Anticommuting sets for a compass model on a graph of six sites and ten bonds

Each site has a spin ½ with Pauli matrices X, Y, Z, and a string is a product of these. Enclose the lowest eigenvalue E₀ of
  (a) H = −Z₁Z₂ − Y₁Y₃ − X₁X₄ − Y₂Y₄ − X₂X₅ − Z₃Z₄ − X₃X₅ − X₃X₆ − Y₄Y₆ − Z₅Z₆
  (b) H = 2X₁X₂ + Z₁Z₃ + Y₁Y₄ + Z₂Z₄ + 2Y₂Y₅ + X₃X₄ + X₃X₅ + Y₃Y₆ + Z₄Z₆ + 2X₅X₆

Bounds are rounded outwards (lower ones down, upper ones up). Percentages come from the rounded numbers as printed.

(a) Giving each term its own lowest eigenvalue, E₀ ≥ −10. These terms anticommute:
  Z₁Z₂ with Y₁Y₃, X₁X₄, Y₂Y₄, X₂X₅
  Y₁Y₃ with X₁X₄, Z₃Z₄, X₃X₅, X₃X₆
  X₁X₄ with Y₂Y₄, Z₃Z₄, Y₄Y₆
  Y₂Y₄ with X₂X₅, Z₃Z₄
  X₂X₅ with Z₅Z₆
  Z₃Z₄ with X₃X₅, X₃X₆, Y₄Y₆
  X₃X₅ with Z₅Z₆
  X₃X₆ with Y₄Y₆, Z₅Z₆
  Y₄Y₆ with Z₅Z₆
A sum Σ aP of mutually anticommuting strings squares to Σ a², so it is at least −√(Σ a²). Splitting the terms into such groups,
  −Z₁Z₂ − X₁X₄ − Y₂Y₄ ≥ −√(1 + 1 + 1) = −√3
  −Y₁Y₃ − Z₃Z₄ − X₃X₅ ≥ −√(1 + 1 + 1) = −√3
  −X₃X₆ − Z₅Z₆ − Y₄Y₆ ≥ −√(1 + 1 + 1) = −√3
  −X₂X₅ ≥ −1
and E₀ ≥ −1 − 3√3 ≥ −6.1962.

Putting a = ⟨P⟩ gives Σ⟨P⟩² ≤ 1 on any such set. These inequalities can be added with weights, even where the sets overlap. The weighted sets
  1 × {Z₁Z₂, Y₁Y₃, X₁X₄}
  1 × {Y₁Y₃, X₁X₄, Z₃Z₄}
  2 × {Z₁Z₂, X₁X₄, Y₂Y₄}
  5 × {Z₁Z₂, Y₂Y₄, X₂X₅}
  5 × {Y₁Y₃, Z₃Z₄, X₃X₅}
  1 × {X₁X₄, Z₃Z₄, Y₄Y₆}
  6 × {X₃X₆, Y₄Y₆, Z₅Z₆}
add up to 8⟨Z₁Z₂⟩² + 7⟨Y₁Y₃⟩² + 5⟨X₁X₄⟩² + 7⟨Y₂Y₄⟩² + 5⟨X₂X₅⟩² + 7⟨Z₃Z₄⟩² + 5⟨X₃X₅⟩² + 6⟨X₃X₆⟩² + 7⟨Y₄Y₆⟩² + 6⟨Z₅Z₆⟩² ≤ 21. By Cauchy–Schwarz, with each squared coupling divided by its coefficient in that sum,
  ⟨H⟩² ≤ 21·(1/8 + 1/7 + 1/5 + 1/7 + 1/5 + 1/7 + 1/5 + 1/6 + 1/7 + 1/6) = 1369/40,
so E₀ ≥ −37√10/20 ≥ −5.8503.

For an upper bound, take these blocks side by side (unnormalized, with Z = 1 on ↑):
  5|↑↑↑⟩ + 4i|↑↑↓⟩ + 4|↑↓↑⟩ + 5i|↑↓↓⟩ + (1 + i)|↓↑↑⟩ + (1 + i)|↓↑↓⟩ + (−1 + i)|↓↓↑⟩ + (1 − i)|↓↓↓⟩ on sites 1, 3 and 4, with ⟨Z₁⟩ = 37/45, ⟨X₃⟩ = ⟨Y₄⟩ = 8/9, ⟨X₁X₄⟩ = ⟨Y₁Y₃⟩ = 2/5, ⟨Z₃Z₄⟩ = 1/5
  6|↑↑↑⟩ + (3 + 3i)|↑↑↓⟩ + 4|↑↓↑⟩ + (4 + 4i)|↑↓↓⟩ + (2 + 2i)|↓↑↑⟩ + 2i|↓↑↓⟩ + (2 + i)|↓↓↑⟩ + 3i|↓↓↓⟩ on sites 2, 5 and 6, with ⟨Y₂⟩ = 17/32, ⟨Z₂⟩ = 19/32, ⟨X₅⟩ = 15/16, ⟨X₆⟩ = 41/64, ⟨Y₆⟩ = 11/16, ⟨X₂X₅⟩ = 37/64, ⟨Z₅Z₆⟩ = 21/64
A term's mean is the product of its parts' means in the blocks. This gives ⟨H⟩ = −(37/45)·(19/32) − 2/5 − 2/5 − (17/32)·(8/9) − 37/64 − 1/5 − (8/9)·(15/16) − (8/9)·(41/64) − (8/9)·(11/16) − 21/64 = −1757/360 ≤ −4.8805.

Hence −5.8503 ≤ E₀ ≤ −4.8805, a gap of 20% of the trial energy's depth below the spectrum's mean (at 0). Numerically (uncertified) E₀ ≈ −5.5021, so the upper bound has 64% of the slack.

(b) Term by term, E₀ ≥ −13. These terms anticommute:
  X₁X₂ with Z₁Z₃, Y₁Y₄, Z₂Z₄, Y₂Y₅
  Z₁Z₃ with Y₁Y₄, X₃X₄, X₃X₅, Y₃Y₆
  Y₁Y₄ with Z₂Z₄, X₃X₄, Z₄Z₆
  Z₂Z₄ with Y₂Y₅, X₃X₄
  Y₂Y₅ with X₃X₅, X₅X₆
  X₃X₄ with Y₃Y₆, Z₄Z₆
  X₃X₅ with Y₃Y₆
  Y₃Y₆ with Z₄Z₆, X₅X₆
  Z₄Z₆ with X₅X₆
Grouping the terms,
  2X₁X₂ + Z₂Z₄ + 2Y₂Y₅ ≥ −√(4 + 1 + 4) = −3
  Z₁Z₃ + X₃X₄ + Y₁Y₄ ≥ −√(1 + 1 + 1) = −√3
  2X₅X₆ + Z₄Z₆ + Y₃Y₆ ≥ −√(4 + 1 + 1) = −√6
  X₃X₅ ≥ −1
and E₀ ≥ −4 − √3 − √6 ≥ −8.1816.

The weighted sets
  1 × {X₁X₂, Z₁Z₃, Y₁Y₄}
  3 × {Z₁Z₃, Y₁Y₄, X₃X₄}
  5 × {X₁X₂, Z₂Z₄, Y₂Y₅}
  2 × {Y₂Y₅, X₃X₅}
  1 × {Z₁Z₃, X₃X₅, Y₃Y₆}
  5 × {Y₃Y₆, Z₄Z₆, X₅X₆}
add up to 6⟨X₁X₂⟩² + 5⟨Z₁Z₃⟩² + 4⟨Y₁Y₄⟩² + 5⟨Z₂Z₄⟩² + 7⟨Y₂Y₅⟩² + 3⟨X₃X₄⟩² + 3⟨X₃X₅⟩² + 6⟨Y₃Y₆⟩² + 5⟨Z₄Z₆⟩² + 5⟨X₅X₆⟩² ≤ 17. By Cauchy–Schwarz,
  ⟨H⟩² ≤ 17·(4/6 + 1/5 + 1/4 + 1/5 + 4/7 + 1/3 + 1/3 + 1/6 + 1/5 + 4/5) = 8857/140,
so E₀ ≥ −7.9539.

For an upper bound, start from the uniform mixture with X₁X₂ = X₃X₄ = X₃X₅ = X₅X₆ = −1. With c = cos θ and s = sin θ, U = exp(iθG/2) has U†PU = cP + i·sPG if P anticommutes with G. Apply U in turn for
  G = Y₂Z₅X₆, c₁ = 12/13, s₁ = −5/13
  G = Y₁X₃Z₄, c₂ = 12/13, s₂ = −5/13
  G = X₃Y₄Z₆, c₃ = 24/25, s₃ = 7/25
  G = X₁Y₂Z₄, c₄ = 24/25, s₄ = 7/25
Only products of the fixed strings have nonzero means in the starting state, so ⟨X₁X₂⟩ = −c₁c₂c₄ = −3456/4225, ⟨Z₁Z₃⟩ = ⟨Y₃Y₆⟩ = 0, ⟨Y₁Y₄⟩ = s₂ = −5/13, ⟨Z₂Z₄⟩ = −c₁c₂s₄ = −1008/4225, ⟨Y₂Y₅⟩ = s₁ = −5/13, ⟨X₃X₄⟩ = −c₂c₃c₄ = −6912/8125, ⟨X₃X₅⟩ = −c₁ = −12/13, ⟨Z₄Z₆⟩ = −c₂s₃ = −84/325, ⟨X₅X₆⟩ = −c₁c₃ = −288/325. This gives ⟨H⟩ = 2·(−3456/4225) − 5/13 − 1008/4225 + 2·(−5/13) − 6912/8125 − 12/13 − 84/325 + 2·(−288/325) ≤ −6.8329.

Hence −7.9539 ≤ E₀ ≤ −6.8329, a gap of 16% of the trial energy's depth below the spectrum's mean (at 0). Numerically E₀ ≈ −7.4484, so the upper bound has 55% of the slack. In the numerical ground state the sets have Σ⟨P⟩² ≈ 0.88, 0.83, 0.89, 0.87, 0.92, 0.93. Equality in the bound would need, among other things, ⟨Y₂Y₅⟩ ≈ −0.61, ⟨X₅X₆⟩ ≈ −0.85 and ⟨Z₂Z₄⟩ ≈ −0.43, where that state has −0.52, −0.77 and −0.29.